Local energies of the spin-½ Ising chain of linked triangles with a field along x

Each cell n ∈ ℤ has spins aₙ, bₙ and cₙ of length ½ (ħ = 1), and

H = Σₙ [−aᶻₙbᶻₙ − bᶻₙcᶻₙ − aᶻₙcᶻₙ − 1.5 cᶻₙaᶻₙ₊₁ − 0.75 (aˣₙ + bˣₙ + cˣₙ)].

Bound the ground-state energy per cell, e, by Barta's inequality with Jastrow functions.

Bounds are rounded outwards (lower ones down, upper ones and ⟨H⟩ up), but a fraction's decimal after ≈ is rounded to the nearest. Gaps come from the printed bounds.

No off-diagonal element in the z basis is positive. The ground state is then nonnegative, so for any ψ > 0, e is an average of the local energy Hψ/ψ per cell over configurations, and at least its minimum. A pattern lists the sites in the order a₁, b₁, c₁, a₂, … and repeats.

For ψ = 1 the local energy is −2.25 on ↑↑↑, −0.5 on ↑↑↓, −1.25 on ↑↓↑, −1.375 on ↑↑↑↑↑↓, −1.75 on ↑↑↑↑↓↑ and −1.5 on ↑↑↑↓↓↓, and a search of all patterns finds nothing lower than −2.25.

For ψ = Πₙ u^(2 (aᶻₙbᶻₙ + bᶻₙcᶻₙ + cᶻₙaᶻₙ₊₁)), lowering aᶻₙ multiplies ψ by u^(−2cᶻₙ₋₁ − 2bᶻₙ); lowering bᶻₙ, by u^(−2aᶻₙ − 2cᶻₙ); lowering cᶻₙ, by u^(−2bᶻₙ − 2aᶻₙ₊₁) (with the values before the move).

pattern | local energy | at u = 7/5
↑↑↑ | −1.125 − 1.125u⁻² | −1.6990
↑↑↓ | −0.125 − 0.375u² | −0.8600
↑↓↑ | −0.875 − 0.375u² | −1.6100
↑↑↑↑↑↓ | −0.625 − 0.5625u⁻² − 0.1875u² | −1.2795
↑↑↑↑↓↑ | −1 − 0.5625u⁻² − 0.1875u² | −1.6545
↑↓↑↓↑↓ | 0.625 − 1.125u² | −1.5800

Each piece of the local energy depends on at most three consecutive spins, so a configuration is a path through overlapping words, and the lowest is a cycle. The table shows a few, including the lowest from a search of them all, the pattern ↑↑↑, so e ≥ −333/196 ≈ −1.6990.

For ψ = Πₙ u^(2 (aᶻₙbᶻₙ + bᶻₙcᶻₙ)) v^(2 aᶻₙcᶻₙ) w^(2 (bᶻₙaᶻₙ₊₁ + cᶻₙbᶻₙ₊₁)) t^(2 cᶻₙaᶻₙ₊₁), lowering aᶻₙ multiplies ψ by u^(−2bᶻₙ) v^(−2cᶻₙ) w^(−2bᶻₙ₋₁) t^(−2cᶻₙ₋₁); lowering bᶻₙ, by u^(−2aᶻₙ − 2cᶻₙ) w^(−2cᶻₙ₋₁ − 2aᶻₙ₊₁); lowering cᶻₙ, by u^(−2bᶻₙ) v^(−2aᶻₙ) w^(−2bᶻₙ₊₁) t^(−2aᶻₙ₊₁).

pattern | local energy | at u = 9/7, v = 10/7, w = 7/6, t = 3/2
↑↑↑ | −1.125 − 0.375u⁻²w⁻² − 0.75u⁻¹v⁻¹w⁻¹t⁻¹ | −1.5250
↑↑↓ | 0.25 − 0.375(u⁻¹vw⁻¹t + uvwt) | −1.4911
↑↓↑ | −0.125 − 0.75uv⁻¹wt⁻¹ − 0.375u²w² | −1.4938
↑↑↑↑↑↓ | −0.25 − 0.1875(u⁻² + u⁻¹v⁻¹w⁻¹t⁻¹ + u⁻¹v⁻¹w⁻¹t + u⁻¹vw⁻¹t⁻¹ + w⁻² + uvwt) | −1.4125
↑↑↑↓↑↑↓↓↑↓↓↓↑↓↓↑↑↓ | 1/24 − 0.125u⁻²w² − 0.25(u⁻¹v⁻¹w⁻¹t + u⁻¹vwt + uvwt) | −1.52594

With words of five spins, the search finds no cycle below the pattern ↑↑↑↓↑↑↓↓↑↓↓↓↑↓↓↑↑↓, so e ≥ −1.5260.

A matrix-product state of bond dimension 16 gives e ≤ −1.432. Each row below optimizes one factor for every product of z components of its type and of even degree. Distances count places in the order above. The factors printed above were simplified, so a row of the same type can do better. A gap is the distance to −1.432 as a fraction of |e| ≈ 1.432.

products | factors | e ≥ | gap | some lowest patterns | ⟨H⟩ in ψ | time
pairs, distance ≤ 1 | 3 | −1.676 | 17% | ↑↑↑, ↑↓↑↓↑↓ | −1.322 | 0.01 s
pairs, distance ≤ 2 | 6 | −1.516 | 5.9% | ↑↑↑, ↑↓↑, ↓↑↑ | −1.390 | 0.04 s
pairs, distance ≤ 3 | 9 | −1.486 | 3.8% | ↑↑↑, ↑↓↑, ↓↑↓ | −1.400 | 0.04 s
pairs, distance ≤ 4 | 12 | −1.478 | 3.2% | ↑↑↑, ↑↓↑, ↓↑↓ | −1.401 | 0.07 s
pairs, distance ≤ 5 | 15 | −1.475 | 3.0% | ↑↑↑, ↓↓↓, ↑↑↑↑↓↑ | −1.404 | 0.2 s
pairs, distance ≤ 6 | 18 | −1.472 | 2.8% | ↑↑↑, ↓↓↓, ↑↑↑↑↓↑ | not computed | 0.6 s
degree ≤ 4, distance ≤ 3 | 12 | −1.472 | 2.8% | ↑↑↑, ↑↓↑, ↓↓↓ | −1.408 | 0.04 s
degree ≤ 4, distance ≤ 4 | 24 | −1.457 | 1.7% | ↑↑↑, ↑↓↑, ↓↓↓ | −1.412 | 0.2 s

So local energies and that state give −1.457 ≤ e ≤ −1.432. The lower bound comes from the optimized factors of the row “degree ≤ 4, distance ≤ 4”, by a separate certificate that is not printed. For comparison, locally translation-invariant density matrices on seven spins give e ≥ −1.443 (0.3 s), a gap of 0.011, which is 2.3 times narrower than the 0.025 of local energies. Altogether, with those density matrices, −1.443 ≤ e ≤ −1.432.